Grand potential of free fermions on the trellis lattice with two types of bond at T = 1

The infinite trellis lattice has sites A and B in each cell (r₁,r₂). With a bare letter meaning cell 0, the bonds of type 1 are the translates of A–A(1,0), A–B, A–B(−1,0) and B–B(1,0); those of type 2 are the translates of A–B(0,−1). Spinless fermions hop with the one-particle matrix h, whose elements are −1 on type 1 and −2 on type 2, with site energies 1 measured from the chemical potential. With Boltzmann's constant 1, bound W = 1/2 − T ln 2 − Ω, where Ω is the grand potential per site.

Bounds are rounded outwards (lower ones down, upper ones up), and the gaps between them come from the printed numbers.

Over h's eigenvalues ε, Ω = ⟨ε⟩/2 − T⟨ln 2cosh(ε/2T)⟩. So W is the mean of g(x) = ln cosh((1/2)√x) over the spectrum of x = h². As a sum of T ln(1 + x/ν²) over Matsubara frequencies ν, g has derivatives of alternating sign. The largest absolute row sum of h is 7, so x ≤ 49.

Summing the squares in a row of hᵏ gives the diagonal of h²ᵏ.
h²: 2² + 5×1² = 9; h⁴: 9² + 3×4² + 6×2² + 4×1² = 157; h⁶: 34² + 2×21² + 19² + 2×14² + 2×8² + 6×6² + 3×4² + 2×3² + 4×2² + 2×1² = 3219; h⁸: 157² + 2×96² + 88² + 2×52² + 2×44² + 4×40² + 2×35² + 2×16² + 4×12² + 14×8² + 8×4² + 2×2² + 2×1² = 71077.

For k = 0, 1, …, the moments mₖ = ⟨xᵏ⟩ begin 1, 9, 157, 3219, 71077, 1637749, 38787679, 936408559. The means of (49 − x)xᵏ begin 40, 284, 4474, 86654, 1845024, 41462022.

A Gauss, Radau or Lobatto rule replaces the spectrum by a few weighted nodes with the same moments up to order K, fixing none, one or both ends of x's range as nodes. The others are the roots of a polynomial that is orthogonal under the weight which vanishes at those ends. The rule integrates a Hermite interpolant of g, whose remainder has one sign, so rules with a node at 0 give lower bounds and the others upper bounds.
K = 1: Lobatto gives (40/49) g(0) + (9/49) g(49), so W ≥ 0.515.
   Gauss gives g(9), so W ≤ 0.856.
K = 2: Radau gives (76/157) g(0) + (81/157) g(157/9), so W ≥ 0.727.
   Radau gives (400/419) g(71/10) + (19/419) g(49) ≈ 0.6744 + 0.1273, so W ≤ 0.802.
K = 3: Lobatto gives 0.4484 g(0) + 0.54224 g(2237/142) + 0.0093417 g(49) ≈ 0 + 0.710 + 0.026, so W ≥ 0.736.
   Gauss, from the roots of 38x² − 903x + 2161, gives 0.6569 g(2.700) + 0.3431 g(21.06) ≈ 0.2005 + 0.5529, so W ≤ 0.754.
K = 4: Radau, from the roots of 2161x² − 67155x + 398564, gives 0.3348 g(0) + 0.4210479 g(7.988590) + 0.2441351 g(23.08730) ≈ 0 + 0.3274048 + 0.4192950, so W ≥ 0.7466.
   Radau, from the roots of 8192x² − 182962x + 382755, gives 0.62600 g(2.3364) + 0.371996 g(19.9978) + 0.002006 g(49) ≈ 0.16738 + 0.57814 + 0.00563, so W ≤ 0.7512.
K = 5: Lobatto, from the roots of 13509x² − 400873x + 2193299, gives 0.3194 g(0) + 0.41327 g(7.2356) + 0.26697 g(22.439) + 0.0003923 g(49) ≈ 0 + 0.2965 + 0.4496 + 0.0011, so W ≥ 0.7472.
   Gauss, from the roots of 66723x³ − 2504095x² + 22538907x − 24488585, gives 0.4945 g(1.256) + 0.317799 g(12.0785) + 0.187655 g(24.1954) ≈ 0.07388 + 0.34165 + 0.33282, so W ≤ 0.7484.

Gaps are relative to the last row's midpoint, W ≈ 0.748, and K = 9 is skipped.
K | W ≥ | W ≤ | gap/W
6 | 0.74790 | 0.74822 | 0.043%
7 | 0.747945 | 0.748038 | 0.012%
8 | 0.748002 | 0.748028 | 0.0035%
10 | 0.7480106 | 0.7480128 | 0.00029%
11 | 0.74801088 | 0.74801153 | 8.7×10⁻⁵%
These rules and 20 exact moments took 0.08 s. The high-temperature series begins 9/8 − 157/192 + 1073/960 − 1208309/645120 ≈ −0.4480, with growing terms from the second on. At K = 8, knowing only x ≤ 98 gives W ≤ 0.748032, and having no ceiling W ≤ 0.748038, which multiply the gap by 1.2 and 1.4.

Now reverse the hopping's sign on the A–A(1,0) bonds.
At A, h²: 2² + 5×1² = 9; h⁴: 9² + 4² + 2×3² + 6×2² + 2×1² = 141; h⁶: 27² + 26² + 2×16² + 2×15² + 4×8² + 7×4² + 10×2² + 4×1² = 2779.
At B, h²: 2² + 5×1² = 9; h⁴: 9² + 4² + 6×2² + 4×1² = 125; h⁶: 26² + 23² + 2×16² + 2×9² + 9×4² + 12×2² + 4×1² = 2075.
The moments become 1, 9, 133, 2427, 50085, 1123349, …, first differing at m₂. With the same K for both models, it takes K = 3 to prove that this lowers Ω, by W ≥ 0.771 against the old bound, W ≤ 0.754.